When does the well e^(−r) + 10e^(−3r/2) first bind in the s wave? Pointwise and averaged bounds

Take H = −∇² − g v(r) (ħ = 1, mass ½) in the continuum in three dimensions, with v(r) = e^(−r) + 10e^(−3r/2). Bound states with ℓ = 0 appear at g = g₁, g₂, …. Write the radial function at zero energy as f/r, and bound g₁ by iterating from f₀ = 1 − e^(−r). Compare the start 1 − e^(−2r), and the case of v multiplied by e^(−r).

Bounds are rounded outwards (lower ones down, upper ones up), and Temple's parameter ρ is rounded down. Errors and gaps come from the printed numbers.

Let h = Gf be the bounded solution of −h″ = v f with h(0) = 0. G has a positive kernel and eigenvalues 1/gⱼ, so g₁ lies between the extremes of f/Gf for any positive f (Collatz–Wielandt). Put fₙ₊₁ = Gfₙ.

v f₀ = e^(−r) + 10e^(−3r/2) − e^(−2r) − 10e^(−5r/2)
f₁ = 647/180 − e^(−r) − 40e^(−3r/2)/9 + e^(−2r)/4 + 8e^(−5r/2)/5
f₀/f₁ has an interior minimum just above 0.2625 at r ≈ 1.3, and has its maximum, from the slopes, 1/(19/6) = 6/19 ≈ 0.31579 at r = 0.
v f₁ = 647e^(−r)/180 + 647e^(−3r/2)/18 − e^(−2r) − 130e^(−5r/2)/9 − 1591e^(−3r)/36 + 41e^(−7r/2)/10 + 16e^(−4r)
f₂ = 355433/26460 − 647e^(−r)/180 − 1294e^(−3r/2)/81 + e^(−2r)/4 + 104e^(−5r/2)/45 + 1591e^(−3r)/324 − 82e^(−7r/2)/245 − e^(−4r)
f₁/f₂ has an interior minimum just above 0.26689 at r ≈ 1.4, and has its maximum, from the slopes, (19/6)/(2215/189) = 1197/4430 ≈ 0.27020 at r = 0.

G is symmetric, so aᵢ₊ⱼ = ∫₀^∞ v fᵢ fⱼ dr depends only on i + j, and each aₖ/aₖ₊₁ is a Rayleigh quotient above g₁.
a₀ = 1 + 20/3 − 1 − 8 + 1/3 + 20/7 = 13/7 ≈ 1.857143
a₁ = 104969/15120 ≈ 6.942394, a₀/a₁ = 28080/104969 ≈ 0.2675075
a₂ = 151579853/5837832 ≈ 25.96509, a₁/a₂ ≈ 0.2673741
a₃ ≈ 97.11595, a₂/a₃ ≈ 0.2673618
a₄ ≈ 363.2398, a₃/a₄ ≈ 0.2673604

Temple's inequality needs a number ρ ≤ g₂. Here Tr G = ∫ r v dr = 49/9 ≈ 5.4444, so g₁ ≤ a₁/a₂ ≤ 0.2674 gives g₂ ≥ 1/(49/9 − 1/0.2674) ≥ 0.586. With ρ = 0.586, g₁ ≥ (ρaₖ₊₁ − aₖ)/(ρaₖ₊₂ − aₖ₊₁) if the numerator is positive, and k = 0 gives about 2.21110/8.27315. The row for fₙ gives the extremes of fₙ₋₁/fₙ, and then Temple's lower and Rayleigh's upper bound from the unrounded moments up to a₂ₙ, each pair with its relative gap.

iterate | least ratio | greatest | gap/g₁ | Temple | Rayleigh | gap/g₁
f₁ | 0.2625 | 0.316 | 20% | 0.267262 | 0.267375 | 0.042%
f₂ | 0.26689 | 0.2703 | 1.3% | 0.26735926 | 0.26736042 | 0.00043%

A validated node count gives 0.267360189 < g₁ < 0.267360190, and g₂ ≈ 1.387. Measured from the middle of that interval, the last step divided the least ratio's error by 10 and Rayleigh's by 64. Knowing g₂ ≥ 1.38 would raise Temple's bound at f₂ to 0.26736008, and cut its error from 0.00035% to 0.000041%.

Starting instead from f₀ = 1 − e^(−2r):
v f₀ = e^(−r) + 10e^(−3r/2) − e^(−3r) − 10e^(−7r/2)
f₁ = 664/147 − e^(−r) − 40e^(−3r/2)/9 + e^(−3r)/9 + 40e^(−7r/2)/49
f₀/f₁ has its minimum 1/(664/147) = 147/664 ≈ 0.22139 at r = ∞, and has its maximum, from the slopes, 2/(94/21) = 21/47 ≈ 0.44681 at r = 0.
v f₁ = 664e^(−r)/147 + 6640e^(−3r/2)/147 − e^(−2r) − 130e^(−5r/2)/9 − 400e^(−3r)/9 + e^(−4r)/9 + 850e^(−9r/2)/441 + 400e^(−5r)/49
f₂ = 7153127/408240 − 664e^(−r)/147 − 26560e^(−3r/2)/1323 + e^(−2r)/4 + 104e^(−5r/2)/45 + 400e^(−3r)/81 − e^(−4r)/144 − 3400e^(−9r/2)/35721 − 16e^(−5r)/49
f₁/f₂ has its minimum (664/147)/(7153127/408240) = 12908160/50071889 ≈ 0.25779 at r = ∞, and has its maximum, from the slopes, (94/21)/(5063/324) = 10152/35441 ≈ 0.28645 at r = 0.
a₀ = 1 + 20/3 − 2/3 − 40/7 + 1/5 + 20/11 = 1272/385 ≈ 3.303896
a₁ = 8728019/722358 ≈ 12.08268, a₀/a₁ ≈ 0.2734407
a₂ ≈ 45.00268, a₁/a₂ ≈ 0.2684880
So a₁/a₂ gives g₁ ≤ 0.2685, an error of 0.43% instead of 0.0055%, and f₁/f₂ lies between 0.2577 and 0.287, a gap of 11% instead of 1.3%.

For v multiplied by e^(−r), from f₀ = 1 − e^(−r):
v f₀ = e^(−2r) + 10e^(−5r/2) − e^(−3r) − 10e^(−7r/2)
f₁ = 8137/8820 − e^(−2r)/4 − 8e^(−5r/2)/5 + e^(−3r)/9 + 40e^(−7r/2)/49
f₀/f₁ has an interior minimum just above 0.719 at r ≈ 0.30, and has its maximum 1/(8137/8820) = 8820/8137 ≈ 1.0839 at r = ∞.
v f₁ = 8137e^(−2r)/8820 + 8137e^(−5r/2)/882 − e^(−4r)/4 − 41e^(−9r/2)/10 − 143e^(−5r)/9 + 850e^(−11r/2)/441 + 400e^(−6r)/49
f₂ = 125530501/109771200 − 8137e^(−2r)/35280 − 16274e^(−5r/2)/11025 + e^(−4r)/64 + 82e^(−9r/2)/405 + 143e^(−5r)/225 − 3400e^(−11r/2)/53361 − 100e^(−6r)/441
f₁/f₂ has its minimum, from the slopes, (55/42)/(18973/11088) = 14520/18973 ≈ 0.76530 at r = 0, and has its maximum (8137/8820)/(125530501/109771200) ≈ 0.80674 at r = ∞.
a₀ = 1/2 + 4 − 2/3 − 40/7 + 1/4 + 20/9 = 149/252 ≈ 0.5912698
a₁ ≈ 0.748608978, a₀/a₁ = 62642580/79312007 ≈ 0.7898247
a₂ ≈ 0.954981670, a₁/a₂ ≈ 0.7838988
a₃ ≈ 1.21967357, a₂/a₃ ≈ 0.7829814
a₄ ≈ 1.55805065, a₃/a₄ ≈ 0.7828202
Tr G = 37/20 = 1.85 and g₁ ≤ a₁/a₂ ≤ 0.7839 allow ρ = 1.74. Temple's quotient at f₂ is about 1.1672503/1.4913346, so the moments give 0.782688 ≤ g₁ ≤ 0.782821, while f₁/f₂ lies between 0.765 and 0.807. These gaps are 0.017% and 5.4% of the node count's g₁ ≈ 0.7828.